C–H stretches of acetyl nitrate with 2 quanta

In acetyl nitrate (SMILES CC(=O)O[N+](=O)[O-]), with the dihedrals O–N–O–C near 90° and O–C–O–N near 0°, take 3 C–H bonds that share their C atom, and no other motion. With Δrᵢ a bond's extension and Morse parameters a = (1.91, 1.92, 1.92) Å⁻¹, let xᵢ = aᵢΔrᵢ ∈ ℝ, pᵢ = −i∂/∂xᵢ and yᵢ = 1 − exp(−xᵢ). Masses, angles and B3LYP/def2-SVP force constants, rounded, give in cm⁻¹

H = 66.1p₁² + 66.8(p₂² + p₃²) − 3.56(p₁p₂ + p₁p₃) − 3.11p₂p₃ + 37900y₁² + 36600(y₂² + y₃²) + 120(y₁y₂ + y₁y₃) + 280y₂y₃.

With eigenvalues E₀ ≤ E₁ ≤ … counted by multiplicity, enclose the cluster E₄ to E₉, in which the bonds share 2 quanta. All claims are about this model, not about experiment.

Bounds, including derived ones and the highest Ritz value, are rounded outwards (lower ones down, upper ones up), and the fraction paid for each cross term is rounded up. Percentages come from the printed numbers.

Uncoupled, the Morse levels are 3165.558(v + ½) − 66.1(v + ½)² for bond 1 and 3127.222(v + ½) − 66.8(v + ½)² for bonds 2, 3. In products of those states the cluster's diagonal energies are 10595.3 for |200⟩; 10688.1 for |110⟩, |101⟩; 10514.7 for |020⟩, |002⟩; 10648.8 for |011⟩. Moving one quantum gives elements such as ⟨200|H|110⟩ = −50.7, ⟨110|H|101⟩ = −28.5, ⟨110|H|011⟩ = −37.1 and ⟨020|H|011⟩ = −38.9; for harmonic bonds 1 and 2 with a single quantum it would be −1.78·23.67 + 60/23.67 = −39.6, where 23.67 is the geometric mean of √(37900/66.1) and √(36600/66.8). The eigenvalues of this block are the usual local-mode estimate, and are not bounds.

To count levels, pay for each cross term out of its two squares (2|ab| ≤ a² + b²). That leaves (0.946, 0.949, 0.949) of the pᵢ² terms and (0.996, 0.994, 0.994) of the yᵢ² terms, so H is at least a sum of Morse oscillators with levels 3072.738(v + ½) − 62.5306(v + ½)² for bond 1 and 3037.282(v + ½) − 63.3932(v + ½)² for bonds 2, 3. It gives E₄ ≥ 10220.5, which is 241 too low. But it has just 10 states with at most 2 quanta, and the lowest of the others, |003⟩, proves E₁₀ ≥ 12877.4.

That is 2146 above the highest Ritz value in those 10 products, 10731.86, so Temple's inequality, with that Ritz vector's variance, gives E₉ ≥ 10727.13. For the other levels it would divide by spacings inside the cluster. Lehmann's method needs only the outer gap: if (H − λ)(H − 12877.4) is negative on a j-dimensional space, then E_(10−j) > λ. The table gives the distance between Lehmann's and Ritz's bounds before rounding, for three levels and for the widest in the cluster, which is also given relative to the cluster's spread of 269.

quanta in the basis | functions | E₀ | E₄ | E₉ | widest | widest/spread | time
≤ 2 | 10 | 0.058 | 8.0 | 4.7 | 8.0 | 3.0% | 40 ms
≤ 4 | 35 | 0.00046 | 1.1 | 0.51 | 1.1 | 0.41% | 60 ms
≤ 6 | 84 | 7.8×10⁻⁶ | 0.013 | 0.0084 | 0.013 | 0.0048% | 100 ms
≤ 8 | 165 | 4.5×10⁻⁷ | 0.00032 | 0.00022 | 0.00032 | 0.00012% | 400 ms

The best enclosures are 4659.40385 ≤ E₀ ≤ 4659.40386 and the following. The last column is the Ritz state's weight on products with all quanta in one bond, uncertified.

level | enclosure | block's eigenvalue | which is | weight
E₄ | [10461.5646, 10461.5651] | 10464.58 | too high | 0.72
E₅ | [10501.5544, 10501.5548] | 10503.82 | too high | 0.95
E₆ | [10560.3295, 10560.3300] | 10562.81 | too high | 0.85
E₇ | [10656.3313, 10656.3317] | 10658.03 | too high | 0.26
E₈ | [10726.9999, 10727.0002] | 10728.62 | too high | 0.05
E₉ | [10730.1187, 10730.1190] | 10731.71 | too high | 0.18

The same calculation encloses the lower clusters. The lowest 3 levels of a cluster span [126.01, 126.02] with 1 quantum and [98.764, 98.766] with 2. So for these C–H bonds the span provably shrinks from 1 to 2 quanta.

Gaps and ratios use the printed bounds unless stated. Intermediate decimals and uncertified values are each rounded from full precision.